Three proposed lower bounds for masses 3/2, 1 and 1 and charges −1, −1/2 and 5

In the 3D continuum (ħ = 1), three particles with masses 3/2, 1 and 1 and charges −1, −1/2 and 5 have
H = p₁²/3 + p₂²/2 + p₃²/2 + 1/(2r₁₂) − 5/r₁₃ − 5/(2r₂₃).
E is the bottom of the spectrum at zero total momentum, with no exchange symmetry imposed.
Test these claims.
(a) Particle 1 has at least −15/2, and screens particle 2's attraction from 5/2 to 2, so E ≥ −15/2 − (1/2)·2²/2.
(b) Give each attracted particle half of p₃²/2, for reduced masses 6/7 and 2/3, and drop the repulsion: E ≥ −(6/7)·5²/2 − (2/3)·(5/2)²/2.
(c) With reduced masses 0.6 and 1/2, the cross term p₁·p₂ vanishes for s orbitals and the repulsion is positive, so E ≥ −15/2 − 25/16.

Final and intermediate bounds are rounded outwards (lower ones down, upper ones up), with their coefficients rounded in the safe direction and the masses around a fixed centre up. Gaps come from the printed bounds.

1. A trial state. Any state's mean energy bounds E from above. Put r₁₂ = x + y, r₁₃ = x + z, r₂₃ = y + z, with volume r₁₂r₁₃r₂₃ dx dy dz. For the weight exp(−αx − βy − γz), let Π = αβγ. In units of 1/Π³, the overlap (the integral of 1) is 2(α + β + γ)(αβ + αγ + βγ) − 4Π, and the integral of 1/r₁₂ is 2α²β² + (α + β + γ)Π. By parts, ψ = e^(−F) has ⟨p²⟩ = ⟨∇²F⟩/2. Take ψ = exp(−r₁₂ − 11r₁₃/2 − 3r₂₃/2).
ψ² has (α, β, γ) = (13, 5, 14), Π = 910 and overlap 2·32·317 − 4·910 = 16648. 1/r₁₂ gives 2·65² + 29120 = 37570, 1/r₁₃ gives 2·182² + 29120 = 95368 and 1/r₂₃ gives 2·70² + 29120 = 38920.
Then p₁² gives 37570 + (11/2)·95368 = 562094, p₂² gives 37570 + (3/2)·38920 = 95950 and p₃² gives (11/2)·95368 + (3/2)·38920 = 582904. The kinetic energy is (1/3)·562094 + (1/2)·95950 + (1/2)·582904 = 1580375/3 and the net attraction is −(1/2)·37570 + 5·95368 + (5/2)·38920 = 555355.
Multiplying the exponents by λ gives ⟨H⟩ ≤ 31.6430λ² − 33.3586λ. At λ ≈ 0.5271, E ≤ −33.3586²/(4·31.6430) ≤ −8.7918.

2. A bound that holds. Since p₃² = (p₁ + p₂)² = 0.28p₁² − 7p₂²/18 + (25/18)(0.72p₁ + p₂)², the kinetic energy is at least that of masses 1.06 and 1.64 around a fixed centre. Without 1/(2r₁₂) the ground state is exp(−5.3r₁₃ − 4.1r₂₃), at −53/4 − 41/8 = −147/8, and the next level is 123/32 higher. The bare ground state has ⟨r₁₂⟩ = 3/10.6 + 3/8.2 − (3·5.3² + 7·5.3·4.1 + 3·4.1²)/(2·9.4³) ≤ 0.4763, so by Cauchy–Schwarz 1/(2r₁₂) is at least (1/2)/0.4763 times its projector. That lifts this one state and leaves the next level where it is.
E ≥ −147/8 + min((1/2)/0.4763, 123/32) ≥ −17.3253.

3. The claims.
(a) comes to −8.5, and is false: the trial state lies at least 0.2918 below it. By Newton's theorem 1/(2r₂₃) is the most that a spherical cloud can repel, so this is an upper bound.
(b) comes to −12.7977 (rounded down), and is sound. The two atoms don't commute, but a sum of operators is at least the sum of their minima.
(c) comes to −9.0625, which the bounds here don't decide. The argument fails. The term p₁·p₂ takes both signs, and a correlated state can make it negative.

Result: −12.7977 ≤ E ≤ −8.7918. Relative to the trial state's total binding, 8.7918, the gaps are 97.1% (Bazley) and 45.6% (claim (b)).